Casimir bounds for a Heisenberg magnet in a field on two triangles that share a side

Site i has spin sᵢ and spin vector Sᵢ (ħ = 1). Enclose the lowest eigenvalue E₀ of
  (a) H = S₁·S₂ + S₁·S₃ + 2S₂·S₃ + 2S₂·S₄ + 2S₃·S₄ − Σᵢ Sᵢᶻ, with all spins 1/2
  (b) H = S₁·S₂ + S₁·S₃ + 2S₂·S₃ + S₂·S₄ + S₃·S₄ − Σᵢ Sᵢᶻ, with all spins 1/2

Bounds are rounded outwards (lower ones down, upper ones up). Percentages come from the rounded numbers as printed.

(a) Giving each term its own lowest eigenvalue, E₀ ≥ −8. Larger blocks can do better, and the addition of angular momenta solves some of them.

If the spins of two groups of sites add up to p ≥ q, the scalar product of their spin vectors is at least −q(p + 1). Two groups of sites whose spins add up to p and q have, at total spin S, a scalar product of at least [S(S+1) − p(p+1) − q(q+1)]/2. When a block's field μ equals one of its allowed values of S, S(S+1)/2 − μS is least there. Allowing single bonds to take shares of the field, write H as the sum of the left sides in
  S₁·S₂ − (S₁ + S₂)ᶻ ≥ (2 − 2·(3/4))/2 − 1 = −3/4
  S₁·S₃ ≥ −(1/2)·(3/2) = −3/4
  2S₂·S₃ ≥ −2·(1/2)·(3/2) = −3/2
  2S₂·S₄ ≥ −3/2
  S₃·S₄ ≥ −3/4
  S₃·S₄ − (S₃ + S₄)ᶻ ≥ −3/4
The shared terms add up: 1 + 1 = 2 for S₃·S₄. So E₀ ≥ −6.

Allowing stars (a site with some of its neighbours), write H as the sum of the left sides in
  (1/4)[S₁·S₂ − (S₁ + S₂)ᶻ] ≥ (1/4)[(2 − 2·(3/4))/2 − 1] = −3/16
  (3/4)[S₁·S₃ − (S₁ + S₃)ᶻ] ≥ (3/4)[(2 − 2·(3/4))/2 − 1] = −9/16
  (3/4)[S₂·S₄ − (S₂ + S₄)ᶻ] ≥ −9/16
  (1/4)[S₃·S₄ − (S₃ + S₄)ᶻ] ≥ −3/16
  (3/4)S₂·(S₁ + S₃ + S₄) ≥ −(3/4)·(1/2)·(5/2) = −15/16
  S₃·(S₂ + S₄) ≥ −(1/2)·2 = −1
  (1/4)S₃·(S₁ + S₂ + S₄) ≥ −(1/4)·(1/2)·(5/2) = −5/16
  (1/2)S₄·(S₂ + S₃) ≥ −(1/2)·(1/2)·2 = −1/2
Here 1/4 + 3/4 = 1 for S₁·S₂; −1/4 − 3/4 = −1 for S₁ᶻ, S₂ᶻ; 3/4 + 1/4 = 1 for S₁·S₃; −3/4 − 1/4 = −1 for S₃ᶻ, S₄ᶻ; 3/4 + 3/4 + 1/2 = 2 for S₂·S₄; 1/4 + 1 + 1/4 + 1/2 = 2 for S₃·S₄; 3/4 + 1 + 1/4 = 2 for S₂·S₃. So E₀ ≥ −17/4 = −4.25.

Over all pairs of a group with total spin S, Σ Sᵢ·Sⱼ = [S(S+1) − Σ sᵢ(sᵢ+1)]/2. Allowing fully connected groups, write H as the sum of the left sides in
  (1/2)[S₁·S₂ − (S₁ + S₂)ᶻ] ≥ (1/2)[(2 − 2·(3/4))/2 − 1] = −3/8
  (1/2)[S₁·S₃ − (S₁ + S₃)ᶻ] ≥ −3/8
  (1/2)[S₂·S₄ − (S₂ + S₄)ᶻ] ≥ −3/8
  (1/2)[S₃·S₄ − (S₃ + S₄)ᶻ] ≥ −3/8
  (1/2)[S₁·S₂ + S₁·S₃ + S₂·S₃] ≥ (1/2)(3/4 − 3·(3/4))/2 = −3/8
  (3/2)[S₂·S₃ + S₂·S₄ + S₃·S₄] ≥ (3/2)(3/4 − 3·(3/4))/2 = −9/8
Here 1/2 + 1/2 = 1 for S₁·S₂, S₁·S₃; −1/2 − 1/2 = −1 for S₁ᶻ, S₂ᶻ, S₃ᶻ, S₄ᶻ; 1/2 + 3/2 = 2 for S₂·S₄, S₃·S₄, S₂·S₃. So E₀ ≥ −3.

Allowing bipartite blocks (two groups with every bond between them), write H as the sum of the left sides in
  (1/7)[S₂·(S₁ + S₄) − (3/2)(S₁ + S₂ + S₄)ᶻ] ≥ (1/7)[(15/4 − 3/4 − 2)/2 − 9/4] = −1/4
  (1/7)[S₃·(S₁ + S₄) − (3/2)(S₁ + S₃ + S₄)ᶻ] ≥ −1/4
  (5/14)[S₁·S₂ + S₁·S₃ + S₂·S₃] ≥ (5/14)(3/4 − 3·(3/4))/2 = −15/56
  (1/7)[S₁·S₂ + S₁·S₃ + S₂·S₃ − (3/2)(S₁ + S₂ + S₃)ᶻ] ≥ (1/7)[(15/4 − 3·(3/4))/2 − 9/4] = −3/14
  (19/14)[S₂·S₃ + S₂·S₄ + S₃·S₄] ≥ (19/14)(3/4 − 3·(3/4))/2 = −57/56
  (1/7)[S₂·S₃ + S₂·S₄ + S₃·S₄ − (3/2)(S₂ + S₃ + S₄)ᶻ] ≥ −3/14
  (5/14)[(S₁ + S₄)·(S₂ + S₃) − (S₁ + S₂ + S₃ + S₄)ᶻ] ≥ (5/14)[(2 − 2·2)/2 − 1] = −5/7
Here 1/7 + 5/14 + 1/7 + 5/14 = 1 for S₁·S₂, S₁·S₃; 1/7 + 19/14 + 1/7 + 5/14 = 2 for S₂·S₄, S₃·S₄; −(1/7)·(3/2) − (1/7)·(3/2) − (1/7)·(3/2) − 5/14 = −1 for S₂ᶻ, S₁ᶻ, S₄ᶻ, S₃ᶻ; 5/14 + 1/7 + 19/14 + 1/7 = 2 for S₂·S₃. So E₀ ≥ −41/14 ≥ −2.9286.

For an upper bound, take the state with
  the singlet S₂·S₃ = −3/4
  S₁ᶻ = S₄ᶻ = 1/2
A bond between separate factors of the state gives ⟨Sᵢᶻ⟩⟨Sⱼᶻ⟩. This gives ⟨H⟩ = 2·(−3/4) − 1 = −5/2 = −2.5.

Hence −2.9286 ≤ E₀ ≤ −2.5, a gap of 17% of the trial energy's depth below the spectrum's mean (at 0). Numerically (uncertified) E₀ ≈ −2.5000, so the lower bound has all of the slack.

(b) Term by term, E₀ ≥ −13/2.

Allowing single bonds to take shares of the field, write H as the sum of the left sides in
  S₁·S₂ − (S₁ + S₂)ᶻ ≥ −3/4
  S₁·S₃ ≥ −3/4
  2S₂·S₃ ≥ −3/2
  S₂·S₄ ≥ −3/4
  S₃·S₄ − (S₃ + S₄)ᶻ ≥ −3/4
So E₀ ≥ −9/2 = −4.5.

Allowing stars, write H as the sum of the left sides in
  (1/6)S₂·S₃ ≥ −(1/6)·(1/2)·(3/2) = −1/8
  (1/2)[S₂·S₃ − (S₂ + S₃)ᶻ] ≥ −3/8
  (1/3)[S₂·(S₁ + S₄) − (3/2)(S₁ + S₂ + S₄)ᶻ] ≥ (1/3)[(15/4 − 3/4 − 2)/2 − 9/4] = −7/12
  (2/3)S₂·(S₁ + S₃ + S₄) ≥ −(2/3)·(1/2)·(5/2) = −5/6
  (1/3)[S₃·(S₁ + S₄) − (3/2)(S₁ + S₃ + S₄)ᶻ] ≥ −7/12
  (2/3)S₃·(S₁ + S₂ + S₄) ≥ −5/6
Here 1/6 + 1/2 + 2/3 + 2/3 = 2 for S₂·S₃; −1/2 − (1/3)·(3/2) = −1 for S₂ᶻ, S₃ᶻ; 1/3 + 2/3 = 1 for S₁·S₂, S₂·S₄, S₁·S₃, S₃·S₄; −(1/3)·(3/2) − (1/3)·(3/2) = −1 for S₁ᶻ, S₄ᶻ. So E₀ ≥ −10/3 ≥ −3.3334.

Allowing fully connected groups, write H as the sum of the left sides in
  −S₄ᶻ ≥ −1/2
  (1/3)[S₁·S₂ + S₁·S₃ + S₂·S₃] ≥ (1/3)(3/4 − 3·(3/4))/2 = −1/4
  (2/3)[S₁·S₂ + S₁·S₃ + S₂·S₃ − (3/2)(S₁ + S₂ + S₃)ᶻ] ≥ (2/3)[(15/4 − 3·(3/4))/2 − 9/4] = −1
  S₂·S₃ + S₂·S₄ + S₃·S₄ ≥ (3/4 − 3·(3/4))/2 = −3/4
Here 1/3 + 2/3 = 1 for S₁·S₂, S₁·S₃; 1/3 + 2/3 + 1 = 2 for S₂·S₃; −(2/3)·(3/2) = −1 for S₁ᶻ, S₂ᶻ, S₃ᶻ. So E₀ ≥ −5/2 = −2.5.

For an upper bound, take the state with
  the singlet S₂·S₃ = −3/4
  S₁ᶻ = S₄ᶻ = 1/2
This gives ⟨H⟩ = 2·(−3/4) − 1 = −5/2 = −2.5. The bounds meet, so E₀ = −5/2 = −2.5.